The inverse-distance sum at Ga in triplet Ga₂ from energy bounds alone

Ga₂ has a bond of 2.74 Å along z. Ĥ is the Coulomb Hamiltonian of 6 electrons (56 more are frozen) in 8 orbitals: 6σg² 7σu² 7σg¹ 4πu¹ of Hartree–Fock (ROHF) in cc-pVTZ, and the 4 virtual combinations closest to the STO-3G space. Its rounded integrals define a finite-basis problem, not the continuum one. Energies are in mEh, with totals counted from E(ROHF) = −3846.545 Eh. The spin-averaged Fock levels are 6σg −498, 7σu −369, 7σg −100, 4πu −88/82, 4πg 151/160 and 8σu 301. Percentages are uncertified weights of vectors in excitations i → a of the ROHF determinant (only the largest are listed).

ψ is the lowest of 192 ³B₂u states (in D₂h), and A is the inverse-distance sum at Ga, Σ1/r over the active electrons, with r measured from the Ga nucleus, averaged over the 2 such atoms (in a₀⁻¹). Operators are projected on these states. Enclose ⟨A⟩ in ψ from the concavity of the lowest energy of Ĥ + λA, using a sharp floor under the second level and these trial states, found anew at each λ in fixed orbitals: configuration interaction truncated by excitation rank. Bounds are rounded outwards. Widths are taken from the printed bounds; other table entries, intermediate steps and diagnostics use unrounded values.

As exceptions, the worked example's bounds on ⟨A⟩, its δ, each λ* and ratios quoted in the text come from the printed numbers. The Ritz bound U is rounded up, and Temple's L down.

Shell by shell, ROHF gives 2×0.3622 (6σg) + 2×0.3427 (7σu) + 0.3067 (7σg) + 0.2755 (4πu) ≈ 1.992. A's spectrum lies between A₋ = 1.788 and A₊ = 2.215. With ψ as a trial state, the lowest ³B₂u level of Ĥ + λ(A − 1.992) obeys E₀(λ) ≤ E₀(0) + λ(⟨A⟩ − 1.992). So ⟨A⟩ is enclosed by a Ritz bound U ≥ E₀(0) and Temple's L = E − σ²/(β − E) ≤ E₀(±λ), where E and σ are a trial state's mean energy and spread. β is the second level (at λ = 0, 55% 6σg → 7σg) rounded down, and is proved by an untimed Cholesky factorization after lifting the lowest state. λ is in mEh per a₀⁻¹.

CISD (41 functions) has U = −47.2. At λ = 1000, L = −51.55 − 50.437²/(136 + 51.55) ≈ −65.2, so ⟨A⟩ ≥ 1.992 + (−65.2 + 47.2)/1000 ≈ 1.974. At λ = −1000, L = −55.90 − 56.842²/(159 + 55.90) ≈ −71.0, so ⟨A⟩ ≤ 1.992 + (−47.2 + 71.0)/1000 ≈ 2.016.
λ | E | σ | β | L | ⟨A⟩
−5000 | −300.0 | 224 | −206 | −832.3 | ≤ 2.150
−2000 | −78.1 | 71.5 | 78 | −110.9 | ≤ 2.024
−1000 | −55.9 | 56.8 | 159 | −71.0 | ≤ 2.016
−500 | −49.9 | 51.8 | 172 | −62.1 | ≤ 2.022
−200 | −47.9 | 49.7 | 172 | −59.2 | ≤ 2.052
0 | −47.2 | 48.7 | 170 | −58.2 | –
200 | −47.0 | 48.2 | 165 | −58.0 | ≥ 1.938
500 | −47.7 | 48.2 | 156 | −59.2 | ≥ 1.968
1000 | −51.5 | 50.4 | 136 | −65.2 | ≥ 1.974
2000 | −70.6 | 60.8 | 86 | −94.3 | ≥ 1.968
5000 | −245.9 | 98.3 | −173 | −378.5 | ≥ 1.925

Summed over excited states, the uncertified curvature −E₀″(0) is χ = 2×0.0168²/320 (40% 7σu 4πu → 7σg 4πg) + 2×0.0169²/473 (17% 7σu 7σg → 4πu 4πg) + 2×0.0315²/484 (44% 7σu → 8σu) + 2×0.0217²/485 (20% 6σg 7σu → 4πu 4πg) + … ≈ 1.40×10⁻⁵. If the uncertainty δ = U − L(0) = 11.0 and χ stayed constant, ±λ would give a width of 2δ/λ + χλ, which is least, 0.035, at λ* = √(22.0/(1.40×10⁻⁵)) ≈ 1300. Of the actual 0.042, rounding aside, about 55% comes from the errors of L, 34% from curvature and the rest from the error of U.

For each trial space, trying round λ in a range set by λ*, the excitation gap and A's spread, and with the width in units of 0.00254, the distance from ROHF's 1.99215 to the uncertified true 1.99469:
trial | dimension | ms each | δ | λ* | best λ tried | lower | upper | width
ROHF | 1 | <0.1 | 190 | 5200 | ±1000 | A₋ | 2.22 | 170
CIS | 5 | 0.3 | 160 | 4800 | ±2000 | 1.88 | 2.13 | 98
CISD | 41 | 0.3 | 11 | 1300 | ±1000 | 1.974 | 2.016 | 17
CISDT | 110 | 0.6 | 6.6 | 970 | ±1000 | 1.980 | 2.009 | 11
CISDTQ | 175 | 2 | 0.15 | 150 | ±200 | 1.9925 | 1.9969 | 1.7
CISDTQ5 | 191 | 2 | 0.032 | 68 | ±50 | 1.9937 | 1.9957 | 0.79

From CISD to CISDTQ5, δ shrinks 340-fold and the width 21-fold. The ROHF value, 1.99215, is first excluded by CISDTQ, and CISDTQ5 proves that correlation in this space raises ⟨A⟩ by 0.0015 to 0.0036 a₀⁻¹. Of the uncertified shift, 0.00254, changes of occupation (chiefly 6σg −0.046, 7σu −0.079, 4πu +0.028, 4πg +0.068 and 8σu +0.026) supply −0.00052. The other 0.00306 is off-diagonal, A_pq times the density matrix, with its largest terms from 6σg–7σg (2×0.0283×0.0426 ≈ 0.0024) and 7σu–8σu (2×0.0376×0.00880 ≈ 0.00066).